Solvable potentials from below for a quartic-plus-sextic potential in two dimensions

A particle in two dimensions has H = −∇² + V with V = 2r⁶ − r⁴/2 (ħ²/2m = 1). E₀ < E₁ < … are its levels with angular momentum ℓ = 1. Bound the first levels from below, each by its own solvable potential, and enclose the spacing E₁ − E₀.

Bounds are rounded outwards (lower ones down, upper ones up). Percentages and bounds on E₁ − E₀ come from the rounded numbers as printed.

Writing ψ = re^(iθ)f(r) makes f a radial function in 4 dimensions, with ∇²f = f″ + 3f′/r and weight r³.

By the min–max principle, V ≥ V₀ + C everywhere puts each level at least C above the matching level of V₀. The best V₀ can differ for each n.

Level n = 0. The harmonic potential V₀ = 4r² has levels eₙ = 2(4n + 4). Since
  V − V₀ + 13/5 = 2r⁶ − r⁴/2 − 4r² + 13/5 = (r² − 1)²(2r² + 1) + (5/2)(r² − 4/5)² ≥ 0
min–max gives E₀ ≥ 8 − 13/5 = 27/5.

Level n = 1. The harmonic potential V₀ = 9r² has levels eₙ = 3(4n + 4). Since
  V − V₀ + 49/6 = 2r⁶ − r⁴/2 − 9r² + 49/6 = (r² − 4/3)²(2r² + 10/3) + (3/2)(r² − 11/9)² ≥ 0
min–max gives E₁ ≥ 24 − 49/6 = 95/6.

Level n = 2. The harmonic potential V₀ = 16r² has levels eₙ = 4(4n + 4). Since
  V − V₀ + 151/8 = 2r⁶ − r⁴/2 − 16r² + 151/8 = (r² − 7/4)²(2r² + 9/2) + 2(r² − 51/32)² + 7/512 ≥ 0
min–max gives E₂ ≥ 48 − 151/8 = 233/8.

Upper bounds. The eigenvalues of H on any two-dimensional subspace, its Ritz values, lie above E₀ and E₁ in turn. Take φ = √r·e^(−2r²) and the orthogonal χ = (r² − 5/8)φ. Matrix elements are taken as (g, Hh) = ∫(g′h′ + Vgh). Averaging over the normalized φ², ⟨rⁿ⁺²⟩/⟨rⁿ⟩ = (n + 5)/8, so ⟨1/r²⟩ = 8/3, ⟨r²⟩ = 5/8, ⟨r⁴⟩ = 35/64, ⟨r⁶⟩ = 315/512, ⟨r⁸⟩ = 3465/4096 and ⟨r¹⁰⟩ = 45045/32768. Then
  (φ, Hφ) = ⟨2r⁶ − r⁴/2 + 16r² − 4 + 1/(4r²)⟩ = 315/256 − 35/128 + 10 − 4 + 2/3 = 5855/768
  (φ, Hχ) = ⟨2r⁸ − 7r⁶/4 + 261r⁴/16 − 22r² + 15/4 − 5/(32r²)⟩ = 3465/2048 − 2205/2048 + 9135/1024 − 55/4 + 15/4 − 5/12 = −2705/3072
  (χ, Hχ) = ⟨2r¹⁰ − 3r⁸ + 557r⁶/32 − 5145r⁴/128 + 55r²/2 − 25/8 + 25/(256r²)⟩ = 45045/16384 − 10395/4096 + 175455/16384 − 180075/8192 + 275/16 − 25/8 + 25/96 = 80155/24576
  ‖χ‖² = ⟨r⁴ − 5r²/4 + 25/64⟩ = 35/64 − 25/32 + 25/64 = 5/32
The Ritz values solve (E − 5855/768)(E − 16031/768) = 1463405/294912, so E₀ ≤ 10943/768 − √((53/8)² + 1463405/294912) < 7.3 and E₁ ≤ 10943/768 + √((53/8)² + 1463405/294912) < 21.3.

So 5.4 ≤ E₀ ≤ 7.3 and 15.8 ≤ E₁ ≤ 21.3, which gives 8.5 ≤ E₁ − E₀ ≤ 15.9. Numerically (not certified) the levels are 7.10, 20.69 and 38.37, so the lower bounds 5.4, 15.8 and 29.1 miss by 13%, 36% and 68% of the first spacing.